The critical coupling of a confined well in three dimensions

(a) A particle in three dimensions is kept in r < 1, with ψ = 0 at r = 1. It has H = p² − λv, with ħ = 1 and v = 1 − r. Enclose the coupling λ₁ above which it has a negative level.
(b) As in (a), with v = 1 − r².

Bounds are rounded outwards (lower ones down, upper ones up), and β is rounded up. Gaps and percentages come from the rounded numbers as printed.

(a) The lowest state f is radial. Here ∇²f = f″ + 2f′/r, with weight r². The wall sets f(1) = 0. Let G invert f ↦ −∇²f; here Grⁿ = (1 − rⁿ⁺²)/((n + 2)(n + 3)). Then 1/λ₁ is the top eigenvalue of the positive Birman–Schwinger operator K = Gv. The trace of K is (Gv)(0) = 1/6 − 1/12 = 1/12, so λ₁ ≥ 12.

For f > 0 and g = Kf, −∇²g = vf, so Barta's inequality and the Rayleigh quotient of g give inf f/g ≤ λ₁ ≤ ∫vfg/∫vg². Integrals use ∫rⁿ = 1/(n + 3) with the weight.

With f = 1 − r², vf = 1 − r − r² + r³ and g = (1/60)h, where h = 4 − 10r² + 5r³ + 3r⁴ − 2r⁵.
  (4 + 4r − 6r² − r³ + 2r⁴)(f/g − 15) = 90r² + 15r³ − 30r⁴ = r²(1 − r)(15 + 30r) + 75r² ≥ 0
  ∫vfh = 4/3 − 1 − 14/5 + 19/6 + 8/7 − 5/2 + 4/9 + 1/2 − 2/11 = 731/6930
  ∫vh² = 16/3 − 4 − 16 + 20 + 12 − 30 + 9 + 21/2 − 81/11 − 1/12 + 16/13 − 2/7 = 1327/4004
So λ₁ ≥ 15 and λ₁ ≤ 60·(731/6930)/(1327/4004) = 76024/3981 < 19.10.

By the trace, K's other eigenvalues are at most 1/12 − 3981/76024 ≤ 0.031 = β. This f has ∫vf² = 1/3 − 1/4 − 2/5 + 1/3 + 1/7 − 1/8 = 29/840, and Temple's inequality for K gives λ₁ ≥ (∫vfg − β∫vf²)/(∫vg² − β∫vfg) = (731/415800 − 0.031·(29/840))/(1327/14414400 − 0.031·(731/415800)) > 18.31.

So 18.31 ≤ λ₁ ≤ 19.10, a gap of 4.2% of λ₁ itself. Numerically (uncertified) λ₁ ≈ 18.956. On the same scale the lower bounds 12.00, 15.00 and 18.31 miss it by 37%, 21% and 3.4%, and the upper by 0.76%.

(b) The trace of K is (Gv)(0) = 1/6 − 1/20 = 7/60, so λ₁ ≥ 60/7 > 8.571.

With f = 1 − r², vf = 1 − 2r² + r⁴ and g = (1/210)h, where h = 19 − 35r² + 21r⁴ − 5r⁶.
  (19 − 16r² + 5r⁴)(f/g − 11) = 1 + 176r² − 55r⁴ = r²(176 − 55r²) + 1 ≥ 0
  ∫vfh = 19/3 − 73/5 + 110/7 − 82/9 + 31/11 − 5/13 = 34688/45045
  ∫vh² = 361/3 − 1691/5 + 479 − 3683/9 + 2451/11 − 77 + 47/3 − 25/17 = 100352/8415
So λ₁ ≥ 11 and λ₁ ≤ 210·(34688/45045)/(100352/8415) = 69105/5096 < 13.561.

By the trace, K's other eigenvalues are at most 7/60 − 5096/69105 ≤ 0.043 = β. This f has ∫vf² = 1/3 − 3/5 + 3/7 − 1/9 = 16/315, and Temple's inequality for K gives λ₁ ≥ (∫vfg − β∫vf²)/(∫vg² − β∫vfg) = (17344/4729725 − 0.043·(16/315))/(512/1893375 − 0.043·(17344/4729725)) > 13.153.

So 13.153 ≤ λ₁ ≤ 13.561, a gap of 3.0% of λ₁ itself. Numerically (uncertified) λ₁ ≈ 13.4857. On the same scale the lower bounds 8.571, 11.000 and 13.153 miss it by 36%, 18% and 2.5%, and the upper by 0.56%.